Kambe's coupling scheme for a Heisenberg magnet on a tetrahedron

Site i has spin sᵢ and spin vector Sᵢ (ħ = 1). Find the lowest eigenvalue E₀, and the fields h at which the magnetization jumps when −hΣᵢ Sᵢᶻ is added, for
  (a) H = 2S₁·S₂ + S₁·S₃ + S₁·S₄ + S₂·S₃ + S₂·S₄ + 2S₃·S₄, with all spins 1/2
  (b) H = 2S₁·S₂ + 2S₁·S₃ + 2S₁·S₄ + 2S₂·S₃ + 2S₂·S₄ + 5S₃·S₄, with all spins 3/2
  (c) H = S₁·S₂ + S₁·S₃ + S₁·S₄ + S₂·S₃ + S₂·S₄ + 5S₃·S₄, with all spins 1/2
  (d) H = −2S₁·S₂ + S₁·S₃ + S₁·S₄ + S₂·S₃ + S₂·S₄ + 6S₃·S₄, with all spins 1

(a) Let A = S₁ + S₂, B = S₃ + S₄, S = A + B. Then
  H = 2S₁·S₂ + 2S₃·S₄ + A·B = (1/2)A² + (1/2)B² + (1/2)S² − 3.
These squares commute, a group of spin p has the square p(p + 1), and only the triangle rule ties their spins. For each spin of each group, keep the least sum of the terms within it, with the spins of its two parts that reach it:
  For A, spin 0 gives 0; 1 gives 1
  For B, spin 0 gives 0; 1 gives 1
  For S, spin 0 from (0, 0) gives 0; 1 from (0, 1) gives 1 + 1 = 2; 2 from (1, 1) gives 1 + 1 + 3 = 5

So E₀ = −3, at total spin 0. Every square is at its own optimum. The slopes of the lower convex hull of the last line are the fields: the magnetization jumps to 1 at h = 2 and to 2 at h = 3.

(b) With the same groups,
  H = 2S₁·S₂ + 5S₃·S₄ + 2A·B = (3/2)B² + S² − 105/4.
The least partial sums are
  For A, spin 0 gives 0; 1 gives 0; 2 gives 0; 3 gives 0
  For B, spin 0 gives 0; 1 gives 3; 2 gives 9; 3 gives 18
  For S, spin 0 from (0, 0) gives 0; 1 from (1, 0) gives 2; 2 from (2, 0) gives 6; 3 from (3, 0) gives 12; 4 from (3, 1) gives 3 + 20 = 23; 5 from (3, 2) gives 9 + 30 = 39; 6 from (3, 3) gives 18 + 42 = 60

So E₀ = −105/4, at total spin 0. Every square is at its own optimum. The magnetization jumps to 1 at h = 2, to 2 at h = 4, to 3 at h = 6, to 4 at h = 11, to 5 at h = 16 and to 6 at h = 21.

(c) With the same groups,
  H = S₁·S₂ + 5S₃·S₄ + A·B = 2B² + (1/2)S² − 9/2.
The least partial sums are
  For A, spin 0 gives 0; 1 gives 0
  For B, spin 0 gives 0; 1 gives 4
  For S, spin 0 from (0, 0) gives 0; 1 from (1, 0) gives 1; 2 from (1, 1) gives 4 + 3 = 7

So E₀ = −9/2, at total spin 0. Every square is at its own optimum. The magnetization jumps to 1 at h = 1 and to 2 at h = 6.

(d) With the same groups,
  H = −2S₁·S₂ + 6S₃·S₄ + A·B = −(3/2)A² + (5/2)B² + (1/2)S² − 8.
The least partial sums are
  For A, spin 0 gives 0; 1 gives −3; 2 gives −9
  For B, spin 0 gives 0; 1 gives 5; 2 gives 15
  For S, spin 0 from (0, 0) gives 0; 1 from (2, 1) gives −9 + 5 + 1 = −3; 2 from (2, 0) gives −9 + 3 = −6; 3 from (2, 1) gives −9 + 5 + 6 = 2; 4 from (2, 2) gives −9 + 15 + 10 = 16

So E₀ = −6 − 8 = −14, at total spin 2. Minimizing each square separately would give −17, 21% too low. The magnetization jumps to 3 at h = 8 and to 4 at h = 14.